Cutting a C₉H₇ radical with one triangle and one heptagon into fragments: lower bounds in the Hubbard model

The molecule is C₉H₇, with the SMILES [CH2]C1=C2C=CC=CC=C12. Its nine carbons, numbered in that order, have one π orbital each, and the 10 bonds are 1–2–…–9, 2–9 and 3–9. The Hamiltonian is H = −t Σ hᵢⱼ + U Σ nᵢ↑nᵢ↓, where hᵢⱼ = Σσ (c†ᵢσ cⱼσ + h.c.) hops along a bond. Here t = 1 and U = 4, so energies are in units of t.

We bound E₀, the lowest energy of this finite lattice model with nine π electrons, using interacting pieces of at most five atoms.

Bounds are rounded outwards (lower ones down, upper ones up, after a tiny safety margin that can shift even round values), unless marked “about”. Gaps and percentages come from the printed numbers.

From above, the best determinant found gives −4.276 and a Lanczos vector of spin 1/2 over 15,876 determinants gives E₀ ≤ −5.246, with a hopping energy of −8.88. For a lower bound, put xᵢ = nᵢ − 1 and qᵢ = xᵢ²/2. Since Σxᵢ = 0, the on-site terms equal 4Σqᵢ, and any multiple μΣxᵢ can be subtracted. If H is cut into pieces, E₀ is at least the sum of their lowest eigenvalues, each taken over all electron numbers N and spins S (Anderson's bound).

Start with the bonds. Each term is shared equally among those of the 10 pieces that contain it. Here μ = 0. Like pieces share a row.

piece | how many | N, S | energy ≥
−h₁₂ + 4q₁ + (4/3)q₂ | 1 | 2, 0 | −1.0704
−h₂₃ + (4/3)(q₂ + q₃) | 3 | 2, 0 | −1.4416
−h₃₄ + (4/3)q₃ + 2q₄ | 2 | 2, 0 | −1.3334
−h₄₅ + 2(q₄ + q₅) | 4 | 2, 0 | −1.2361

So E₀ ≥ −1.0704 − 3×1.4416 − 2×1.3334 − 4×1.2361 = −13.0064. The pieces' ground states disagree: ⟨q₂⟩ is 0.111 in {1, 2} but 0.171 in {2, 9} (the symmetry-averaged trial state has 0.119). Moving a little of a term to the piece where it contributes the higher energy raises the sum.

The next table tunes the shares, then adds a free-electron piece that spans the whole graph (its minimum is −Σ|one-electron levels|), and then lets overlapping pieces trade terms Sᵢ·Sⱼ, xᵢxⱼ and longer hops that cancel in the sum. Each entry has its own tuned μ. A piece that lies inside a larger one is dropped.

pieces | how many | atoms in each | equal | tuned | free piece | trades | gap/hopping energy | seconds
bonds | 10 | 2 | −13.01 | −12.94 | −9.43 | −9.43 | 47% | 0.7
stars (an atom and its neighbours) | 8 | 3–4 | −7.63 | −6.55 | −6.55 | −6.51 | 14% | 2.0
connected triples | 12 | 3 | −8.15 | −7.14 | −7.13 | −7.03 | 20% | 2.3
connected sets of four | 14 | 4 | −7.92 | −6.35 | −6.35 | −6.06 | 9.2% | 5.7
bonds with all their neighbours | 9 | 4–5 | −7.08 | −6.17 | −6.17 | −5.89 | 7.3% | 7.6

For the bonds with all their neighbours, the three steps remove 50%, 0% and 15% of the equal shares' gap. Without the free piece, the tuned bonds do worse than simply dropping U, which gives about −11.53.

Here is a whole certificate on the bonds with all their neighbours, with the shares from the column “tuned” rounded. Here μ = 0.21. Copies are images under the symmetry (3↔9, 4↔8, 5↔7). A piece's slack is its mean in the symmetry-averaged trial state less its bound.

piece | copies | N, S | energy ≥ | slack
−0.5h₁₂ − 0.27h₂₃ − 0.25h₂₉ − 0.03h₃₄ − 0.07h₃₉ + 2q₁ + 1.93q₂ + 0.36q₃ − 0.02q₄ + 0.13q₉ − 0.105x₁ − 0.04x₂ − 0.02x₃ − 0.03x₉ | 2 | 6, 0 | −0.623 | 0.037
−0.33h₂₃ − 0.15h₂₉ − 0.91h₃₄ − 0.43h₃₉ − 0.51h₄₅ + 0.07q₂ + 3.05q₃ + 3.38q₄ + 0.49q₅ + 0.52q₉ − 0.06x₂ − 0.01x₃ − 0.14(x₄ + x₅) − 0.15x₉ | 2 | 4, 0 | −1.400 | 0.226
−0.01x₂ | 1 | 2, 0 | −0.011 | 0.011
−0.06h₃₄ − 0.25h₄₅ − 0.19h₅₆ − 0.06q₃ + 0.62q₄ + 1.19q₅ + 0.22q₆ − 0.01x₄ + 0.02x₅ | 2 | 4, 0 | −0.345 | 0.078
−0.24h₄₅ − 0.53h₅₆ − 0.28h₆₇ + 0.02q₄ + 1.96q₅ + 1.78q₆ + 0.36q₇ − 0.06(x₄ + x₇) − 0.03x₅ − 0.105x₆ | 2 | 4, 0 | −0.725 | 0.129

So E₀ ≥ −2×0.623 − 2×1.400 − 0.011 − 2×0.345 − 2×0.725 = −6.197. The slacks of all copies add up to 0.951, which is this certificate's gap, and 48% of that lies in the piece on {2, 3, 4, 5, 9} and its image. The best entry in the table of all the cuts gives −5.89 ≤ E₀ ≤ −5.246.